Delsarte–Yudin and Cohn–Woo three-point bounds for 21 particles on the sphere S³ with the Yukawa repulsion exp(−4r)/r

N = 21 classical particles lie on the unit sphere in ℝ⁴, and r is the chord between two. The energy E sums exp(−4r)/r over all 210 pairs, and E₀ is its minimum.

Bounds are rounded outwards (lower ones down, upper ones up). The percentages that pairs and triples leave or close come from the printed bounds.

Write exp(−4r)/r as f(t), with t = x·y = 1 − r²/2. The zonal polynomials of S³ are P₁ = t, P₂ = (4t² − 1)/3, P₃ = 2t³ − t, P₄ = (16t⁴ − 12t² + 1)/5, P₅ = (16t⁵ − 16t³ + 3t)/3, P₆ = (64t⁶ − 80t⁴ + 24t² − 1)/7, … By the addition theorem, each structure factor S_k = 1 + (2/21) Σ_pairs P_k(t) is a sum of squares. For h = Σ c_k P_k,
E = 220.5 c₀ − 10.5 h(1) + Σ_pairs (f − h) + 10.5 Σ_(k≥1) c_k S_k,
so E₀ ≥ 220.5 c₀ − 10.5 h(1) if h ≤ f and c₁, c₂, … ≥ 0.

Where should h touch f? The uniform moments are ⟨t^j⟩ = 0, 1/4, 0, 1/8, 0, 5/64, … If S₁ to S_m vanished, a particle's 20 partners would have Σ t^j = 21⟨t^j⟩ − 1 = −1, 17/4, −1, 13/8, −1, 41/64, … up to j = m. Rule m, the Gauss or Radau quadrature for these sums, puts w partners at each root t of a polynomial. As f's derivatives are nonnegative, its Hermite interpolant there is an h ≤ f. Each has c_k ≥ 0, and proves E₀ ≥ 10.5 Σ w f. The last column is the rule's own 1 + Σ w P_(m+1)(t), which no real configuration can make negative. All entries are calculated from the unrounded t and w.
m | polynomial | t (w) | f(t) | lower bound | S_(m+1)
1 | 20t + 1 | −1/20 (20) | 0.002096 | 0.440 | −5.6
2 | (t + 1)(76t − 13) | −1 (3.78), 0.171 (16.22) | 0.0001677, 0.004502 | 0.773 | −5.4
3 | 64t² + 12t − 13 | −0.554 (9.05), 0.367 (10.95) | 0.0004910, 0.009849 | 1.179 | −1.8
4 | (t + 1)(78t² − 2t − 13) | −1 (1.1), −0.396 (9.63), 0.421 (9.27) | 0.0001677, 0.0007495, 0.01257 | 1.3015 | −0.36
5 | 14t³ + 12t² − 3t − 2 | −0.921 (1.61), −0.363 (9.33), 0.427 (9.06) | 0.0002006, 0.0008207, 0.01292 | 1.3124 | 3.9
At m = 6, the rule has a root outside (−1, 1). Rule 5 has S₇ = 1.7, S₈ = −1.0, S₉ = 0.90, S₁₀ = 1.0, S₁₁ = 1.2. Imposing S_k ≥ 0 up to k = 20 gives 1.3146.

For an explicit h of degree 5, round the nodes to −0.9, −0.9, −0.4, −0.4, 0.4, 0.4 (doubled where h is tangent). Calculated unrounded and shown to 6 decimals, f's divided differences are
order 0: 0.000211, 0.000211, 0.000741, 0.000741, 0.011414, 0.011414
order 1: 0.000488, 0.00106, 0.002035, 0.013341, 0.051188
order 2: 0.001144, 0.00195, 0.014133, 0.047309
order 3: 0.001613, 0.009372, 0.041469
order 4: 0.005968, 0.024691
order 5: 0.014402
h = 0.000211 + 0.000488(t + 0.9) + 0.001144(t + 0.9)² + 0.001613(t + 0.9)²(t + 0.4) + 0.005968(t + 0.9)²(t + 0.4)² + 0.014402(t + 0.9)²(t + 0.4)²(t − 0.4)
= 0.002126 + 0.007075t + 0.018672t² + 0.036861t³ + 0.037652t⁴ + 0.014402t⁵
= 0.0115 + 0.030006 P₁ + 0.035184 P₂ + 0.025631 P₃ + 0.011766 P₄ + 0.0027 P₅.
Here f − h = (t + 0.9)²(t + 0.4)²(t − 0.4)² f⁽⁶⁾(ξ)/720 ≥ 0, h(1) = 0.11679 and E₀ ≥ 1.309.

Could real particles follow rule 5? Call its shells A, B, C. The polynomials ℓ_a = Σ ℓ_ak P_k that are 1 on shell a and 0 on the others are 0.1261 − 0.0854 P₁ + 0.9957 P₂, 0.3255 − 1.1199 P₁ − 1.6995 P₂, 0.5484 + 1.2053 P₁ + 0.7038 P₂. Sums of their products would be uniform averages, so a pair in shell c, at t, would carry 21 Σ ℓ_ak ℓ_bk P_k(t)/n_k − ℓ_a(1)δ_bc − ℓ_b(1)δ_ac triangles with the other sides a and b, where n_k = 1, 4, 9 counts harmonics. The table uses the unrounded t and ℓ, and takes each triangle on one of its sides.
ab on c | Gram determinant | count
AA on A | −3.112 | 0.073
AB on A | −1.446 | −0.26
AC on A | −0.155 | 0.798
BB on A | −0.355 | 1.54
BC on A | 0.122 | 8.05
CC on A | −0.55 | 0.212
BB on B | 0.509 | 3.76
BC on B | 0.667 | 4.303
CC on B | 0.371 | 3.366
CC on C | 0.608 | 4.555
The count is negative for AB on A. The count is positive, although a negative determinant forbids the triangle, for AA on A, AC on A, BB on A and CC on A.

For three distinct particles x, y, z let u = x·y, v = x·z, p = y·z − uv and q = (1 − u²)(1 − v²). The zonal polynomials of the azimuths about x become Q₀ = 1, Q₁ = p, Q₂ = (3p² − q)/2, Q₃ = (5p³ − 3pq)/2, Q₄ = (35p⁴ − 30p²q + 3q²)/8, Q₅ = (63p⁵ − 70p³q + 15pq²)/8, … Averaged over triples, M_k[i, j] = 19⟨u^i v^j Q_k⟩ + ⟨u^(i+j) (1 − u²)^k⟩ is positive semidefinite, by the same addition theorem, and the Gram determinant requires q ≥ p². A semidefinite program adds this up to total degree D, and interval arithmetic verifies its bound.
D | moments | nearest shells t (w) with w > 0.06, uncertified | lower bound | seconds
10 | 66 | …, −0.93 (0.4), −0.44 (7.4), −0.16 (2.6), 0.43 (8.6), 0.54 (0.2) | 1.3197 | 0.7
12 | 101 | …, −0.48 (4.7), −0.3 (4.6), 0.05 (0.7), 0.42 (6.9), 0.48 (1.9) | 1.3250 | 0.8
14 | 146 | …, −0.35 (5.5), −0.07 (1), 0.3 (1.2), 0.44 (7.7), 0.58 (0.1) | 1.3275 | 2.9
16 | 203 | …, −0.44 (6.8), −0.25 (2.4), 0.07 (0.7), 0.37 (3.8), 0.47 (5) | 1.3297 | 37

The best of 1000 numerical descents has, numerically, 4 kinds of site (8 + 6 + 6 + 1), with t from −0.999 to 0.520. Its verified energy gives 1.3297 ≤ E₀ ≤ 1.3430. Pairs alone leave 2.1% of the upper bound. Triples close 18.0% of that at D = 10, 36.6% at D = 12, 45.4% at D = 14 and 53.2% at D = 16, leaving 0.99%.

At D = 12 the gain over pairs (uncertified) falls to 94% without M₀, 6% without M₁, 57% without M₂, 67% without M₃ and 92% without M₄. It stays above 95% without any one of q ≥ p² and M₅. These tests don't cover the other constraints. At D = 16, S₁ to S₉ are 0, 0.00054, 0.00013, 0.0035, 0.078, 4.1, 0.46, 0.52, 0.081 in the relaxed optimum (where 0 means under 10⁻⁴) and 0.00011, 8.6×10⁻⁶, 0.0039, 0.0018, 0.21, 4.0, 0.32, 0.74, 0.14 in the trial. On the trial, the certificate's slack comes from penalized triangles (34%), M₄ (23%), M₂ (11%), M₁ (8%), M₀ (8%) and smaller terms (16%). No pair's slack can exceed the gap, so interval bounds on it show that a ground state has every r ≥ 0.49.